Error bounds on the mean square charge of As in AsH₄⁺

AsH₄⁺ is a regular tetrahedron with twofold axes x, y and z. It has As–H = 1.50 Å. Ĥ is the Coulomb Hamiltonian of 8 electrons (28 more are frozen) in 8 orbitals: 4a₁² 4t₂⁶ of Hartree–Fock (RHF) in cc-pVDZ, and the 4 virtual combinations closest to the STO-3G space. Its rounded integrals define a finite-basis problem, not the continuum one. Energies are in mEh, with totals counted from E(RHF) = −2236.203 Eh. The Fock levels are 4a₁ −1139 (67% on As), 4t₂ −796 (53% on H), 5a₁ 77 (68% on H) and 5t₂ 118 (53% on As). Percentages are uncertified weights of orbitals on sets of like atoms and, below, of vectors in excitations i → a of the RHF determinant (only the largest are listed).

ψ is the lowest of 468 ¹A states (in D₂), and A is the mean square charge of As, (n − 5)², where n counts the electrons in its valence atomic orbitals. Operators are projected on these states. Atomic orbitals are the valence STO-3G functions, projected on the active orbitals and Löwdin-orthogonalized. Enclose ⟨A⟩ in ψ from the means E, a and standard deviations σ, Δ of Ĥ, A in trial states φ: configuration interaction truncated by excitation rank. A sharp floor under the second level may be used. Bounds are rounded outwards. Widths are taken from the printed bounds; other table entries, intermediate steps and diagnostics use unrounded values.

As an exception, ratios quoted in the text come from the printed numbers. Bounds on sin θ are rounded up, and the worst-case cos θ down.

On the ¹A states, verified factorizations give A₋ = 0 ≤ A ≤ A₊ = 25. The determinant's Δ² = 3.43² is 32% 4t₂² → 5t₂², 30% 4t₂ → 5t₂ and 22% 4a₁ 4t₂ → 5a₁ 5t₂, and its σ² = 273² is 42% 4t₂² → 5t₂², 21% 4a₁ 4t₂ → 5a₁ 5t₂ and 18% 4t₂² → 5a₁ 5t₂. The second ¹A level (86% 4t₂ → 5t₂), rounded down, is β = 525. A verified Cholesky factorization of Ĥ − β plus a rank-one term proves that only ψ lies below it (this step needs the whole matrix, and is not timed below).

Write ψ = φ cos θ + χ sin θ, with χ ⊥ φ. Any admixture of levels above β adds to the spread of φ's energy, so (Temple, Eckart) tan θ ≤ σ/(β − E), which for CISD is 72.44/(525 + 57.7): at worst, sin θ = 0.1234 and cos θ = 0.9923. If B ⪰ 0 has mean b in φ, Cauchy–Schwarz gives ⟨B⟩ ≥ ⟨ψ|B|φ⟩²/b ≥ (b cos θ − Δ sin θ)²/b for a positive bracket (Weinhold). Here a = 2.14 and Δ = 2.827. For B = A the bracket is 2.14×0.9923 − 2.827×0.1234 = 1.77, so ⟨A⟩ ≥ 1.77²/2.14 ≈ 1.4. For B = 25 − A the bracket is 22.86×0.9923 − 2.827×0.1234 = 22.34, so ⟨A⟩ ≤ 25 − 22.34²/22.86 ≈ 3.2.

The same steps for each trial state, with the milliseconds taken to find it, give:
φ | dimension | ms | E | σ | a | Δ | sin θ ≤ | lower | upper
RHF | 1 | <0.1 | 0.0 | 273 | 2.57 | 3.43 | 0.461 | 0.1 | 10.1
CISD | 45 | 0.2 | −57.7 | 72.4 | 2.14 | 2.83 | 0.124 | 1.4 | 3.2
CISDT | 149 | 0.9 | −58.2 | 66.5 | 2.14 | 2.83 | 0.114 | 1.5 | 3.1
CISDTQ | 319 | 4 | −60.0 | 10.4 | 2.11 | 2.82 | 0.0179 | 2.00 | 2.22
CISDTQ5 | 423 | 7 | −60.0 | 8.39 | 2.11 | 2.82 | 0.0144 | 2.02 | 2.20
CISDTQ56 | 463 | 9 | −60.1 | 0.689 | 2.109 | 2.82 | 0.00118 | 2.102 | 2.116

The RHF value, 2.5674, is first excluded by CISDTQ, and CISDTQ56 proves that correlation in this space lowers ⟨A⟩ by 0.451 to 0.466. The width at CISDTQ56 is 3.1% of 0.458, the distance from RHF's 2.567 to the uncertified true 2.109.

Diagonalization (uncertified) gives E₀ = −60.05 and ⟨A⟩ = 2.1088, and locates the slack. For some of the trial states, the table compares the bound on sin θ that an exact E₀ would allow with the true value, and then shows what the error χ is made of and how much it changes ⟨A⟩:
φ | E − E₀ | Eckart's √((E − E₀)/(β − E₀)) | true sin θ | χ | unsigned cosine of χ and (A − a)φ | linear term, sin 2θ ⟨χ, Aφ⟩ | ⟨A⟩ − a
CISD | 2.3 | 0.064 | 0.034 | 68% quadruples | 0.17 | −0.033 | −0.033
CISDT | 1.9 | 0.057 | 0.029 | 93% quadruples | 0.17 | −0.028 | −0.027
CISDTQ | 0.032 | 0.0075 | 0.0032 | 53% 6-fold excitations | 0.046 | −0.00082 | −0.00081
CISDTQ5 | 0.019 | 0.0058 | 0.0023 | 98% 6-fold excitations | 0.034 | −0.00044 | −0.00044
CISDTQ56 | 9.9×10⁻⁵ | 0.00042 | 0.00015 | 61% 8-fold excitations | 0.0065 | −5.3×10⁻⁶ | −5.2×10⁻⁶

At CISDT, the bound on sin θ is 3.9 times the truth: it allows for an error only 585 above E₀, while the root-mean-square excitation is 2270. For CISDT, (A − a)φ is 48% singles and χ mainly quadruples, and taking the two as parallel overstates the linear term 5.9-fold.

With CISDTQ56's sin θ ≤ 0.00118, other observables are bounded too:
observable | range | RHF | a | Δ | lower | upper
number of promoted electrons, the total occupation of the orbitals that RHF leaves empty | [0, 8] | 0 | 0.0996 | 0.443 | 0.0985 | 0.1007
valence s population of As, the number of electrons in that atomic orbital | [0, 2] | 1.351 | 1.3541 | 0.648 | 1.3525 | 1.3557

Varying As–H, with new orbitals, CISDTQ56 gives:
As–H | β − E | σ | sin θ ≤ | range | a | Δ | lower | upper
1.30 Å | 708 | 0.354 | 0.000501 | [0, 25] | 2.5126 | 3.29 | 2.5092 | 2.5159
1.50 Å | 585 | 0.689 | 0.00118 | [0, 25] | 2.109 | 2.82 | 2.102 | 2.116
1.80 Å | 404 | 1.90 | 0.00472 | [0, 25] | 1.622 | 2.20 | 1.601 | 1.644
2.00 Å | 294 | 3.37 | 0.0115 | [0, 25] | 1.384 | 1.87 | 1.340 | 1.430
2.40 Å | 136 | 7.60 | 0.0557 | [0, 25] | 1.10 | 1.40 | 0.94 | 1.34

So ⟨A⟩ falls at each step up to 2.00 Å.